The head of the 1 ← 0 band of ¹⁴N³⁴S⁺

For the ¹Σ⁺ state of ¹⁴N³⁴S⁺, let ρ = r/(1.446 Å) > 0 be the scaled bond length and z = 1 − 1/ρ. At rotational quantum number J, in cm⁻¹,

H_J = 0.8131(−d²/dρ² + J(J + 1)/ρ²) + V, V = 605000z² − 650000z³ − 1000000z⁴ + 150000z⁵ + 22000000z⁶.

The constant B = 0.8131 belongs to the reduced mass 9.9155 u. V was fitted to CCSD(T)/def2-TZVPP energies from 1.26 to 1.69 Å (rms error 7 cm⁻¹ about its unrounded minimum) and made to keep a single well outside that range; the rounded numbers define H_J.

Its eigenvalues are E(v, J), v = 0, 1, …. The R branch has lines R(J) = E(1, J + 1) − E(0, J). Find a J at which they stop rising and turn back, and prove it. All claims are about this model, not about experiment.

Bounds, including derived ones, are rounded outwards (lower ones down, upper ones up). Widths come from the rounded bounds, not all of which are printed.

An uncertified grid solution has rotational constants B₀ = 0.810156 and B₁ = 0.804229. With m = J + 1 the lines are then near 1385.38 + 1.614385m − 0.005927m², highest at J ≈ 135.2. The centrifugal term −4Dm³, with D = 0.8131²/605000 = 1.09×10⁻⁶, moves this to 119.2, and the grid's own lines peak at J = 115. A proof needs opposite signs for

R(115) − R(114) = E(1, 116) − E(1, 115) − E(0, 115) + E(0, 114),
R(116) − R(115) = E(1, 117) − E(1, 116) − E(0, 116) + E(0, 115).

Upper bounds alone decide neither. Sharp lower bounds up to v = 1 need a rough one on v = 2. Sturm's theorem gives V ≥ 452000(z + 0.0036)² − 25 on z < 1. This Kratzer potential has the exact levels 452000·1.0036²·(1 − g/n²) − 25, with g = 452000/0.8131 = 555897.184 and n = v + ½ + √(g + (J + ½)²). Hence E(2, 114) ≥ 13397 (n = 756.825814), E(2, 115) ≥ 13575 (n = 756.978253), E(2, 116) ≥ 13755 (n = 757.131986) and E(2, 117) ≥ 13936 (n = 757.287012).

At J = 116, the 2 functions ρ^(839.3 + k) exp(−820ρ), k = 0, 1, have Ritz values θ = 11491.84, 12795.39, rounded up. The residuals (H − θᵢ)φᵢ of the Ritz vectors have the Gram matrix

G ≈ [581.6, −62.65; −62.65, 2200].

The distances to 13755 are d = 2263, 959.6. Lehmann's lower bounds are the eigenvalues of the matrix form of Temple's formula,

θᵢδᵢⱼ − Gᵢⱼ/√(dᵢdⱼ) ≈ [11491.58, 0.04; 0.04, 12793.09],

namely E(0, 116) ≥ 11491.57 and E(1, 116) ≥ 12793.09.

The table's first two rows take their upper bounds from ρ^839.3 to ρ^840.3, times exp(−820ρ), and each later row adds one power at either end. Widths of enclosures are relative to 2B = 1.6262, the spacing of lines near the band's origin. Bounds that are not printed are kept to 6 decimals. Lehmann's times leave out optimizing the Kratzer potential and the exponents.

lower bounds | width of E(0, 116) | width of E(1, 116) | R(115) − R(114) | R(116) − R(115) | time
Kratzer | 4810% | 12800% | [−287, 287] | [−287, 287] | 200 ms
Lehmann, 2 functions | 17% | 141% | [−2.8, 2.7] | [−2.6, 2.7] | 30 ms
Lehmann, 4 functions | 0.085% | 139% | [−2.3, 2.3] | [−2.3, 2.3] | 20 ms
Lehmann, 6 functions | 0.0084% | 0.13% | [0.0043, 0.0089] | [−0.0122, −0.0077] | 30 ms
Lehmann, 8 functions | 6.1×10⁻⁵% | 0.0066% | [0.00646, 0.00667] | [−0.01011, −0.00987] | 30 ms
Lehmann, 10 functions | 6.1×10⁻⁵% | 0.00012% | [0.006568, 0.006573] | [−0.009985, −0.009980] | 50 ms

Both signs are first decided with 6 functions. The last row gives

J | E(0, J) | E(1, J + 1) | R(J)
114 | [11130.973223, 11130.973224] | [12615.163982, 12615.163983] | [1484.190758, 1484.190760]
115 | [11310.605699, 11310.605700] | [12794.803028, 12794.803030] | [1484.197328, 1484.197331]
116 | [11491.681508, 11491.681509] | [12975.868855, 12975.868856] | [1484.187346, 1484.187348]

So the R branch of ¹⁴N³⁴S⁺ turns back at J = 115, about 98.8 cm⁻¹ above the band's origin. The rigid estimate 135.2 is 20 lines too late, and the corrected one, 119.2, is 4 lines too late.

Gaps and ratios use the printed bounds unless stated. Intermediate decimals and uncertified values are each rounded from full precision, but the formula for the lines and both estimates of J use the printed constants.